The dipole moment μ_z of nitrosoethylene from energy bounds alone

Nitrosoethylene, C₂H₃NO, is the planar all-trans zigzag CH₂–CH–N–O, numbered 1 to 4 in that order. Its chain bonds lie in the yz plane at ±30° to +y, with the even atoms towards +z, and all its angles are 120°. It has C1–C2 = 1.34, C2–N3 = 1.41, N3–O4 = 1.21 and C–H = 1.09 Å. Ĥ is the Coulomb Hamiltonian of 4 π electrons (26 more are frozen) in 4 orbitals: π₁² π₂² of Hartree–Fock (RHF) in cc-pVDZ, and the 2 virtual π combinations closest to the STO-3G space. Its rounded integrals define a finite-basis problem, not the continuum one. Energies are in mEh, with totals counted from E(RHF) = −206.691 Eh. The Fock levels are π₁ −595 (46% on O4), π₂ −405, π₃ 125 (35% on N3) and π₄ 314 (42% on C2). Percentages are uncertified weights of orbitals on atoms and, below, of vectors in excitations i → a of the RHF determinant (only the largest are listed).

ψ is the lowest of 20 ¹A′ states (in Cs), and A is the dipole moment μ_z, Σqz over all charges q, about the centre of nuclear charge (in D). Operators are projected on these states. Enclose ⟨A⟩ in ψ from the concavity of the lowest energy of Ĥ + λA, using a sharp floor under the second level and these trial states, found anew at each λ in fixed orbitals: Ritz vectors in the Hartree–Fock determinant's Krylov spaces. Bounds are rounded outwards. Widths are taken from the printed bounds; other table entries, intermediate steps and diagnostics use unrounded values.

As exceptions, the worked example's bounds on ⟨A⟩, its δ, each λ* and ratios quoted in the text come from the printed numbers. The Ritz bound U is rounded up, and Temple's L down.

Shell by shell, RHF gives 0.9208 (frozen electrons) − 2×0.0290 (π₁) − 2×0.2503 (π₂) ≈ 0.362. A's spectrum lies between A₋ = −4.9 and A₊ = 7.3. With ψ as a trial state, the lowest ¹A′ level of Ĥ + λ(A − 0.4) obeys E₀(λ) ≤ E₀(0) + λ(⟨A⟩ − 0.4). So ⟨A⟩ is enclosed by a Ritz bound U ≥ E₀(0) and Temple's L = E − σ²/(β − E) ≤ E₀(±λ), where E and σ are a trial state's mean energy and spread. β is the second level (at λ = 0, 32% π₂ → π₃) rounded down, and is proved by an untimed Cholesky factorization after lifting the lowest state. λ is in mEh per D.

Krylov 4 (4 functions) has U = −66.893. At λ = 10, L = −65.6212 − 13.485²/(274 + 65.6212) ≈ −66.157, so ⟨A⟩ ≥ 0.4 + (−66.157 + 66.893)/10 ≈ 0.47. At λ = −10, L = −70.3598 − 15.462²/(247 + 70.3598) ≈ −71.114, so ⟨A⟩ ≤ 0.4 + (−66.893 + 71.114)/10 ≈ 0.83.
λ | E | σ | β | L | ⟨A⟩
−50 | −105.355 | 17.1 | 174 | −106.403 | ≤ 1.20
−20 | −75.970 | 16.0 | 232 | −76.800 | ≤ 0.90
−10 | −70.360 | 15.5 | 247 | −71.114 | ≤ 0.83
−5 | −68.356 | 15.1 | 255 | −69.062 | ≤ 0.84
−2 | −67.413 | 14.9 | 259 | −68.090 | ≤ 1.00
0 | −66.894 | 14.7 | 262 | −67.549 | –
2 | −66.462 | 14.5 | 264 | −67.096 | ≥ 0.29
5 | −65.980 | 14.1 | 268 | −66.579 | ≥ 0.46
10 | −65.621 | 13.5 | 274 | −66.157 | ≥ 0.47
20 | −66.598 | 11.9 | 285 | −66.998 | ≥ 0.39
50 | −83.437 | 10.7 | 295 | −83.739 | ≥ 0.06

Summed over excited states, the uncertified curvature −E₀″(0) is χ = 2×1.27²/403 (61% π₂ → π₃) + 2×0.680²/526 (60% π₂ → π₄) + 2×1.81²/603 (37% π₁ → π₃) + 2×0.452²/759 (29% π₁ π₂ → π₃²) + … ≈ 0.0218. If the uncertainty δ = U − L(0) = 0.656 and χ stayed constant, ±λ would give a width of 2δ/λ + χλ, which is least, 0.34, at λ* = √(1.312/0.0218) ≈ 7.8. Of the actual 0.36, rounding aside, about 63% comes from curvature, 24% from the errors of L and the rest from the error of U. Upper bounds E cannot replace L: doing so at λ = ±0.1 would claim [0.6367, 0.6389], and miss the true 0.6400.

For each trial space, trying round λ in a range set by λ*, the excitation gap and A's spread, and with the width in units of 0.278, the distance from RHF's 0.362 to the uncertified true 0.640:
trial | dimension | ms each | δ | λ* | best λ tried | lower | upper | width
RHF | 1 | <0.1 | 200 | 140 | ±50 | −5 | A₊ | 44
Krylov 2 | 2 | 0.1 | 18 | 41 | ±50 | −0.3 | 2.0 | 8.3
Krylov 4 | 4 | 0.2 | 0.66 | 7.8 | ±10 | 0.47 | 0.83 | 1.3
Krylov 6 | 6 | 0.4 | 0.021 | 1.4 | ±1 | 0.607 | 0.673 | 0.24
Krylov 8 | 8 | 0.5 | 5.6×10⁻⁵ | 0.072 | ±0.1 | 0.6383 | 0.6417 | 0.012

From Krylov 4 to Krylov 8, δ shrinks 12000-fold and the width 110-fold. The RHF value, 0.36224, is first excluded by Krylov 4, and Krylov 8 proves that correlation in this space raises ⟨A⟩ by 0.2760 to 0.2795 D. ⟨A⟩ is positive, as Krylov 4 is the first to prove. Of the uncertified shift, 0.278, changes of occupation (chiefly π₁ −0.087, π₂ −0.090, π₃ +0.119 and π₄ +0.058) supply 0.095. The other 0.183 is off-diagonal, A_pq times the density matrix, with its largest terms from π₂–π₃ (2×1.01×0.0550 ≈ 0.11), π₁–π₃ (2×0.834×0.0247 ≈ 0.041) and π₁–π₄ (2×1.22×0.0154 ≈ 0.038).

Varying N3–O4, with new orbitals but λ kept near its best value above, Krylov 8 gives:
N3–O4 | RHF value | β − U | δ | λ | lower | upper
1.10 Å | 0.44 | 381 | 0.00011 | ±0.1 | 0.6186 | 0.6229
1.21 Å | 0.36 | 329 | 5.6×10⁻⁵ | ±0.1 | 0.6383 | 0.6417
1.30 Å | 0.28 | 291 | 0.00025 | ±0.2 | 0.6752 | 0.6824
1.50 Å | −0.03 | 245 | 0.0020 | ±0.5 | 0.832 | 0.857

So ⟨A⟩ rises at each step from 1.10 Å to 1.50 Å.